Quantum Max Cut on a graph with 7 vertices and 12 edges

On 7 qubits, hᵢⱼ = (1 − SWAPᵢⱼ)/2 projects on a singlet. Bound the top eigenvalue λ of Σ hᵢⱼ over the 12 edges 1–2, 1–5, 2–3, 2–5, 2–6, 2–7, 3–4, 3–5, 4–5, 5–6, 5–7, 6–7.

Bounds are rounded outwards (lower ones down, upper ones up). Percentages come from the printed bounds, and the share of λ that the matching achieves is rounded down.

Any state's score bounds λ from below. A maximum cut, {1,3,4,6,7} | {2,5}, misses 2–5, 3–4, 6–7, and scores 9/2 as a product state. Singlets on the matching 2–7, 3–4, 5–6 leave 1/4 on the other edges, and score 3 + 9/4 = 5.25.

From above, a star of d edges has Σh ≤ (d+1)/2, so the positive parts of 2⟨h⟩ − 1 form a fractional matching. Its dual, yᵢ + yⱼ ≥ 1 with y = 1/2 on every vertex, gives λ ≤ (12 + 3.5)/2 = 7.75.

Squares of Hermitian operators are nonnegative, and expand by h² = h and {hᵢⱼ, hᵢₖ} = (hᵢⱼ + hᵢₖ − hⱼₖ)/2.
  (5 − 2(h₁₂ + h₂₃ + h₂₅ + h₂₆ + h₂₇))² = 25 − 8(h₁₂ + h₂₃ + h₂₅ + h₂₆ + h₂₇) − 2(h₁₃ + h₁₅ + h₁₆ + h₁₇ + h₃₅ + h₃₆ + h₃₇ + h₅₆ + h₅₇ + h₆₇), weight 27
  (5 − 3(h₂₃ + h₃₄) − h₃₅)² = 25 − 15(h₂₃ + h₃₄) − 6h₃₅ − 4.5h₂₄ − 1.5(h₂₅ + h₄₅), weight 6
  (5 − 3h₁₅ − h₄₅ − 2(h₅₆ + h₅₇))² = 25 − 13.5h₁₅ − 5.5h₄₅ − 10(h₅₆ + h₅₇) − 1.5h₁₄ − 3(h₁₆ + h₁₇) − (h₄₆ + h₄₇) − 2h₆₇, weight 12
  (3 − 2(h₁₂ + h₁₅ + h₂₅))² = 9 − 6(h₁₂ + h₁₅ + h₂₅), weight 16
  (3 − 2(h₂₆ + h₂₇ + h₆₇))² = 9 − 6(h₂₆ + h₂₇ + h₆₇), weight 16
  (3 − 2(h₃₄ + h₃₅ + h₄₅))² = 9 − 6(h₃₄ + h₃₅ + h₄₅), weight 37
  (3 − 2(h₅₆ + h₅₇ + h₆₇))² = 9 − 6(h₅₆ + h₅₇ + h₆₇), weight 23
The weighted sum is ≥ 0, with constant 27×25 + 6×25 + 12×25 + 16×9 + 16×9 + 37×9 + 23×9 = 1953. Dropping non-edges, each coefficient of −h should reach 312:
  1–2: 27×8 + 16×6 = 312
  1–5: 27×2 + 12×13.5 + 16×6 = 312
  2–3: 27×8 + 6×15 = 306, short by 6
  2–5: 27×8 + 6×1.5 + 16×6 = 321
  2–6, 2–7: 27×8 + 16×6 = 312
  3–4: 6×15 + 37×6 = 312
  3–5: 27×2 + 6×6 + 37×6 = 312
  4–5: 6×1.5 + 12×5.5 + 37×6 = 297, short by 15
  5–6, 5–7: 27×2 + 12×10 + 23×6 = 312
  6–7: 27×2 + 12×2 + 16×6 + 23×6 = 312
Since h ≤ 1, λ ≤ (1953 + 21)/312 < 6.3270.

Diagonalization certifies 5.84699 ≤ λ ≤ 5.84700. Measured from the lower end, the stars are 33% off and these squares 8.2%. At level k of a hierarchy, a semidefinite program finds the best sum of squares of degree-k polynomials in Paulis or swaps:
  Pauli level 1 (16 moments): λ ≤ 7.7783, 33% off
  swap level 1 (81 moments): λ ≤ 5.9119, 1.1% off
  Pauli level 2 (81 moments): λ ≤ 5.8705, 0.40% off
  swap level 2 (141 moments, 0.6 s): λ ≤ 5.84700, <0.001% off

Uncertified ⟨h⟩ at swap level 1 (in brackets, the top eigenstate), for one edge of each symmetry class: 0.62 (0.65) on 1–2, 0.69 (0.66) on 1–5, 0.61 (0.45) on 2–3, 0.11 (0.004) on 2–5, 0.49 (0.65) on 2–6, 0.77 (0.94) on 3–4, 0.30 (0.37) on 3–5, 0.38 (0.13) on 4–5, 0.50 (0.66) on 5–6, 0.44 (0.00) on 6–7. The relaxation puts 4.068 on the 10 pairs within {1,2,5,6,7}, where a total spin ≥ 1/2 allows (5 − 1)(5 + 3)/8 = 4. That constraint alone gives 5.9022, closing 15% of the gap.

Total spin 7/2 scores 0. For each lower total spin S, the top eigenvalue, and its bound from swap level 1 with ⟨hS²⟩ = S(S+1)⟨h⟩ imposed:
  S = 5/2, irrep [6,1], dimension 7 − 1 = 6: 3.5; bound 3.501
  S = 3/2, irrep [5,2], dimension 21 − 7 = 14: x/2 ≈ 5.543, where x³ − 26x² + 220x − 606 = 0; bound 5.544
  S = 1/2, irrep [4,3], dimension 35 − 21 = 14: x/2 ≈ 5.847, where x³ − 27x² + 235x − 655 = 0; bound 5.851
Only S = 1/2 has a bound reaching λ.

By the printed squares alone, the matching achieves 5.25/6.3270 ≥ 82.9% of λ.